Casimir bounds for a Heisenberg magnet on a graph of twelve sites and 13 bonds

Site i has spin sᵢ and spin vector Sᵢ (ħ = 1). Enclose the lowest eigenvalue E₀ of
  (a) H = S₁·S₂ + 2S₂·S₃ + 2S₂·S₄ + 2S₃·S₅ + S₄·S₆ + 2S₄·S₇ + 2S₅·S₈ + 2S₇·S₈ + 2S₇·S₉ + 2S₈·S₁₀ + S₉·S₁₁ + S₁₀·S₁₂ + S₁₁·S₁₂, with spin 1 on sites 1, 2, 3, 4, 9 and 10; 1/2 on sites 5, 6, 7, 8, 11 and 12
  (b) H = S₁·S₂ + S₂·S₃ + S₂·S₄ + S₃·S₅ + S₄·S₆ + S₄·S₇ + S₅·S₈ + S₇·S₈ + S₇·S₉ + S₈·S₁₀ + S₉·S₁₁ + S₁₀·S₁₂ + S₁₁·S₁₂, with all spins 3/2
  (c) H = S₁·S₂ + S₂·S₃ + S₂·S₄ + S₃·S₅ + 2S₄·S₆ + S₄·S₇ + 2S₅·S₈ + S₇·S₈ + 2S₇·S₉ + S₈·S₁₀ + S₉·S₁₁ + 2S₁₀·S₁₂ + 2S₁₁·S₁₂, with all spins 1/2

Bounds are rounded outwards (lower ones down, upper ones up). Percentages come from the rounded numbers as printed.

(a) Giving each term its own lowest eigenvalue, E₀ ≥ −99/4. Larger blocks can do better, and the addition of angular momenta solves some of them.

If the spins of two groups of sites add up to p ≥ q, the scalar product of their spin vectors is at least −q(p + 1). Allowing stars (a site with some of its neighbours), write H as the sum of the left sides in
  S₃·S₅ ≥ −(1/2)·2 = −1
  S₂·(S₁ + S₃ + S₄) ≥ −1·4 = −4
  S₃·(S₂ + S₅) ≥ −1·(5/2) = −5/2
  S₄·(S₂ + S₆ + S₇) ≥ −1·3 = −3
  S₇·(S₄ + S₉) ≥ −(1/2)·3 = −3/2
  2S₈·(S₅ + S₇ + S₁₀) ≥ −2·(1/2)·3 = −3
  S₉·(S₇ + S₁₁) ≥ −1·2 = −2
  S₁₂·(S₁₀ + S₁₁) ≥ −(1/2)·(5/2) = −5/4
The shared terms add up: 1 + 1 = 2 for S₃·S₅, S₂·S₃, S₂·S₄, S₄·S₇, S₇·S₉. So E₀ ≥ −73/4 = −18.25.

For an upper bound, take the state with
  S₁ + S₃ + S₄ (spin 3) and S₂ + S₅ + S₆ (spin 2) coupled to spin 1 up, with scalar product −8 and ⟨S₁ᶻ⟩ = ⟨S₃ᶻ⟩ = ⟨S₄ᶻ⟩ = 2/3, ⟨S₂ᶻ⟩ = −1/2, ⟨S₅ᶻ⟩ = ⟨S₆ᶻ⟩ = −1/4
  S₈ + S₁₂ (spin 1) and S₁₀ coupled to spin 0, with scalar product −2
  S₉ and S₇ + S₁₁ (spin 1) coupled to spin 0, with scalar product −2
In a group of sites at its largest spin p, Sᵢ acts as sᵢ/p times the group's spin, and an inner bond gives sᵢsⱼ. The moments follow from a rule: if spins p and q are coupled to total spin S with Sᶻ = S, the first has the mean z component [S(S+1) + p(p+1) − q(q+1)]/(2S + 2). A bond between separate factors of the state gives ⟨Sᵢᶻ⟩⟨Sⱼᶻ⟩. This gives ⟨H⟩ = −4/3 + 2·(−4/3) + 2·(−4/3) + 2·(−2/3) − 2/3 + 2·(−1) + 2·(−1) − 1 − 1 = −44/3 ≤ −14.6666.

Hence −18.25 ≤ E₀ ≤ −14.6666, a gap of 24% of the trial energy's depth below the spectrum's mean (at 0).

(b) Term by term, E₀ ≥ −195/4.

Allowing stars, write H as the sum of the left sides in
  S₁·S₂ ≥ −(3/2)·(5/2) = −15/4
  S₃·(S₂ + S₅) ≥ −(3/2)·4 = −6
  S₄·(S₂ + S₆ + S₇) ≥ −(3/2)·(11/2) = −33/4
  S₈·(S₅ + S₇ + S₁₀) ≥ −33/4
  S₉·(S₇ + S₁₁) ≥ −6
  S₁₂·(S₁₀ + S₁₁) ≥ −6
So E₀ ≥ −153/4 = −38.25.

For an upper bound, take the state with
  S₂ + S₆ + S₇ (spin 9/2) and S₄ coupled to spin 3 up, with scalar product −33/4 and ⟨S₂ᶻ⟩ = ⟨S₆ᶻ⟩ = ⟨S₇ᶻ⟩ = 11/8, ⟨S₄ᶻ⟩ = −9/8
  S₈ and S₅ + S₁₀ (spin 3) coupled to spin 3/2 up, with scalar product −6 and ⟨S₅ᶻ⟩ = ⟨S₁₀ᶻ⟩ = 6/5, ⟨S₈ᶻ⟩ = −9/10
  S₉ + S₁₂ (spin 3) and S₁₁ coupled to spin 3/2 down, with scalar product −6 and ⟨S₉ᶻ⟩ = ⟨S₁₂ᶻ⟩ = −6/5, ⟨S₁₁ᶻ⟩ = 9/10
  S₁ᶻ = S₃ᶻ = −3/2
This gives ⟨H⟩ = (−3/2)·(11/8) + (11/8)·(−3/2) − 11/4 + (−3/2)·(6/5) − 11/4 − 11/4 − 3 + (11/8)·(−9/10) + (11/8)·(−6/5) − 3 − 3 + (6/5)·(−6/5) − 3 = −30.5025.

Hence −38.25 ≤ E₀ ≤ −30.5025, a gap of 25% of the trial energy's depth below the spectrum's mean (at 0).

(c) Term by term, E₀ ≥ −27/2.

Allowing stars, write H as the sum of the left sides in
  2S₄·S₆ ≥ −2·(1/2)·(3/2) = −3/2
  S₂·(S₁ + S₃ + S₄) ≥ −(1/2)·(5/2) = −5/4
  S₅·(S₃ + S₈) ≥ −1
  S₇·(S₄ + S₉) ≥ −1
  S₈·(S₅ + S₇ + S₁₀) ≥ −5/4
  S₉·(S₇ + S₁₁) ≥ −1
  2S₁₂·(S₁₀ + S₁₁) ≥ −2·(1/2)·2 = −2
Here 1 + 1 = 2 for S₅·S₈, S₇·S₉. So E₀ ≥ −9.

For an upper bound, take the state with
  S₁ + S₃ (spin 1) and S₂ coupled to spin 1/2 up, with scalar product −1 and ⟨S₁ᶻ⟩ = ⟨S₃ᶻ⟩ = 1/3, ⟨S₂ᶻ⟩ = −1/6
  S₁₀ + S₁₁ (spin 1) and S₁₂ coupled to spin 1/2 up, with scalar product −1 and ⟨S₁₀ᶻ⟩ = ⟨S₁₁ᶻ⟩ = 1/3, ⟨S₁₂ᶻ⟩ = −1/6
  the singlets S₄·S₆ = S₅·S₈ = S₇·S₉ = −3/4
This gives ⟨H⟩ = −1/2 − 1/2 + 2·(−3/4) + 2·(−3/4) + 2·(−3/4) + 2·(−1/2) + 2·(−1/2) = −15/2 = −7.5.

Hence −9 ≤ E₀ ≤ −7.5, a gap of 20% of the trial energy's depth below the spectrum's mean (at 0). Numerically (uncertified) E₀ ≈ −8.1457, so the lower bound has 57% of the slack.